Intermediate Hamiltonians for an algebraic well

In the continuum in three dimensions, H = −∇² + V(r) (ħ = 1, mass ½), with V(r) = −100/(1 + r)⁴. Bound the lowest level E with ℓ = 0 and with ℓ = 1, by splitting off a solvable Coulomb Hamiltonian H₀ and projecting the rest on N functions. Errors, in brackets, are relative to the binding energy.

Bounds are rounded outwards (lower ones down, upper ones up), and the Sturmians' κ and Z in the safe direction. Errors come from the printed numbers.

Write H = H₀ + W with W > 0. By Cauchy–Schwarz, W ≥ Σ|i⟩(B⁻¹)ᵢⱼ⟨j| for any N functions, where Bᵢⱼ = ⟨i|1/W|j⟩. Bazley takes H₀'s lowest eigenstates, so the levels are bounded below by those of an N×N matrix, but capped at the first level of H₀ that is left out. Ritz's upper bound uses ⟨i|W|j⟩ in place of B⁻¹. Integrals and eigenvalues are enclosed in interval arithmetic, and errors are measured from the middle of a validated node count's interval. The tables give that matrix's lowest eigenvalue, the cap, and the resulting bounds.

For ℓ = 0, −19.0522321 < E < −19.0522320, and the next level is between −1.922 and −1.921. The base potential −11/r leaves W = 11/r − 100/(1 + r)⁴. H₀'s levels begin −30.25, −7.5625 and −121/36, and its first two reduced radial functions are r e^(−11r/2) and (1 − 11r/4)r e^(−11r/4). In the first, ⟨1/W⟩ ≈ 0.318238, whose inverse 3.14230 replaces ⟨W⟩ ≈ 17.2039. For N = 2, with normalized functions, B ≈ [[0.318238, −0.0294847], [−0.0294847, 0.224580]] and B⁻¹ ≈ [[3.18100, 0.417627], [0.417627, 4.50759]].
N | matrix's lowest | cap | lower | Ritz | lower, next level
1 | −27.11 | −7.5625 | −27.2 (43%) | −13.0 (32%) | −7.57 (294%)
2 | −27.08 | −121/36 | −27.1 (42%) | −14.8 (22%) | −3.37 (75%)
3 | −27.06 | −121/64 | −27.1 (42%) | −15.1 (21%) | −3.05 (59%)
4 | −27.06 | −1.21 | −27.1 (42%) | −15.2 (20%) | −3.05 (59%)
6 | −27.05 | −121/196 | −27.1 (42%) | −15.3 (20%) | −3.05 (59%)

The deeper base −62/r, tuned for N = 6, has the levels −961, −961/4 and −961/9. In its lowest state, ⟨1/W⟩ ≈ 0.000846452, whose inverse 1181.40 replaces ⟨W⟩ ≈ 1838.66. For N = 2, with normalized functions, B ≈ [[0.000846452, −0.000342788], [−0.000342788, 0.00369099]] and B⁻¹ ≈ [[1227.57, 114.006], [114.006, 281.518]].
N | matrix's lowest | cap | lower | Ritz | lower, next level
1 | 220.4 | −961/4 | −241 (1160%) | 878 (4710%) | −241 (12400%)
2 | −6.35 | −961/9 | −106.8 (461%) | 7.1 (137%) | −107 (5470%)
3 | −19.458 | −961/16 | −60.1 (215%) | −18.0 (5.5%) | −60.1 (3030%)
4 | −19.721 | −38.44 | −38.5 (102%) | −18.65 (2.1%) | −38.5 (1900%)
6 | −19.721 | −961/49 | −19.73 (3.6%) | −18.65 (2.1%) | −19.7 (925%)
The cap sets the lower bound on E at N = 1, 2, 3 and 4.

Bound Coulomb states are not complete, but the Sturmians Sₙ, which are r e^(−κr) times Laguerre polynomials orthonormal in the weight 1/r, are. With a base −Z/r, they make H₀ + κ² diagonal, with entries 2κ(n + 1) − Z for n = 0, 1, …. Projecting W on Sₙ/r then proves E ≥ −κ² if that diagonal plus B⁻¹ is positive, and no omitted entry is negative. Any Z ≥ 11 keeps W positive, and Z is taken about as large as the omitted entries allow. The Ritz column uses its own κ, at which −κ² is its result. For N = 1, κ = 4.421 and Z = 17.6 give the entries −8.758 and 0.084, and B⁻¹ ≈ 8.75827 lifts the first to 0.00027. For N = 2, κ = 4.3696 and Z = 26 give the entries −17.2608, −8.5216 and 0.2176. Then B ≈ [[0.0576764319, −0.00400269113], [−0.00400269113, 0.0553233195]], and the sum [[0.16479985, 1.2607576], [1.2607576, 9.6451773]] has determinant 0.000014.
N | κ | Z | lower | Sturmian Ritz | time
1 | 4.421 | 17.6 | −19.55 (2.6%) | −17.8 (6.6%) | 0.1 s
2 | 4.3696 | 26 | −19.094 (0.22%) | −18.52 (2.8%) | 0.2 s
3 | 4.36539 | 34 | −19.0567 (0.023%) | −18.979 (0.38%) | 0.5 s
4 | 4.364923 | 43 | −19.05256 (0.0017%) | −19.0472 (0.026%) | 0.7 s
6 | 4.3648922 | 61 | −19.052284 (0.00027%) | −19.05189 (0.0018%) | 1.0 s
From below, one Sturmian beats the best result with six bound states.

For ℓ = 1, −3.69505 < E < −3.69504. With the base −11/r, H₀'s levels begin −7.5625, −121/36 and −121/64, and its first two reduced radial functions are r²e^(−11r/4) and (1 − 11r/12)r²e^(−11r/6). In the first, ⟨1/W⟩ ≈ 0.2914751, whose inverse 3.43082 replaces ⟨W⟩ ≈ 3.96385. For N = 2, with normalized functions, B ≈ [[0.291475, 0.0357316], [0.0357316, 0.284742]] and B⁻¹ ≈ [[3.48443, −0.437253], [−0.437253, 3.56682]].
N | matrix's lowest | cap | lower | Ritz
1 | −4.132 | −121/36 | −4.14 (12%) | −3.598 (2.6%)
2 | −4.122 | −121/64 | −4.13 (12%) | −3.618 (2.1%)
3 | −4.113 | −1.21 | −4.12 (12%) | −3.627 (1.8%)
4 | −4.107 | −121/144 | −4.11 (11%) | −3.631 (1.7%)
6 | −4.101 | −121/256 | −4.11 (11%) | −3.635 (1.6%)

The deeper base −31/r, tuned for N = 6, has the levels −961/16, −961/36 and −961/64. In its lowest state, ⟨1/W⟩ ≈ 0.01529695, whose inverse 65.3725 replaces ⟨W⟩ ≈ 83.8143. For N = 2, with normalized functions, B ≈ [[0.015296948, −0.0049030542], [−0.0049030542, 0.033532295]] and B⁻¹ ≈ [[68.58697, 10.02871], [10.02871, 31.28838]].
N | matrix's lowest | cap | lower | Ritz
1 | 5.310 | −961/36 | −26.7 (623%) | 23.8 (744%)
2 | −3.6603 | −961/64 | −15.1 (309%) | −3.39 (8.3%)
3 | −3.7766 | −9.61 | −9.61 (160%) | −3.57 (3.4%)
4 | −3.7777 | −961/144 | −6.68 (81%) | −3.58 (3.1%)
6 | −3.7777 | −961/256 | −3.778 (2.2%) | −3.58 (3.1%)
The cap sets the lower bound on E at N = 1, 2, 3 and 4.

With Sturmians, the entries are 2κ(n + 2) − Z. For N = 1, κ = 2.019 and Z = 12.1 give the entries −4.024 and 0.014, and B⁻¹ ≈ 4.02518 lifts the first to 0.0012. For N = 2, κ = 1.941 and Z = 15.5 give the entries −7.736, −3.854 and 0.028. Then B ≈ [[0.1220411, 0.03247006], [0.03247006, 0.1127550]], and the sum [[1.13785, −2.55540], [−2.55540, 5.75067]] has determinant 0.013.
N | κ | Z | lower | Sturmian Ritz | time
1 | 2.019 | 12.1 | −4.08 (10%) | none found | 70 ms
2 | 1.941 | 15.5 | −3.768 (2.0%) | −3.24 (12%) | 0.3 s
3 | 1.9301 | 19.2 | −3.726 (0.84%) | −3.632 (1.7%) | 0.5 s
4 | 1.9266 | 23 | −3.712 (0.46%) | −3.672 (0.62%) | 0.8 s
6 | 1.9236 | 30 | −3.7003 (0.14%) | −3.676 (0.52%) | 1.6 s
From below, two Sturmians beat the best result with six bound states.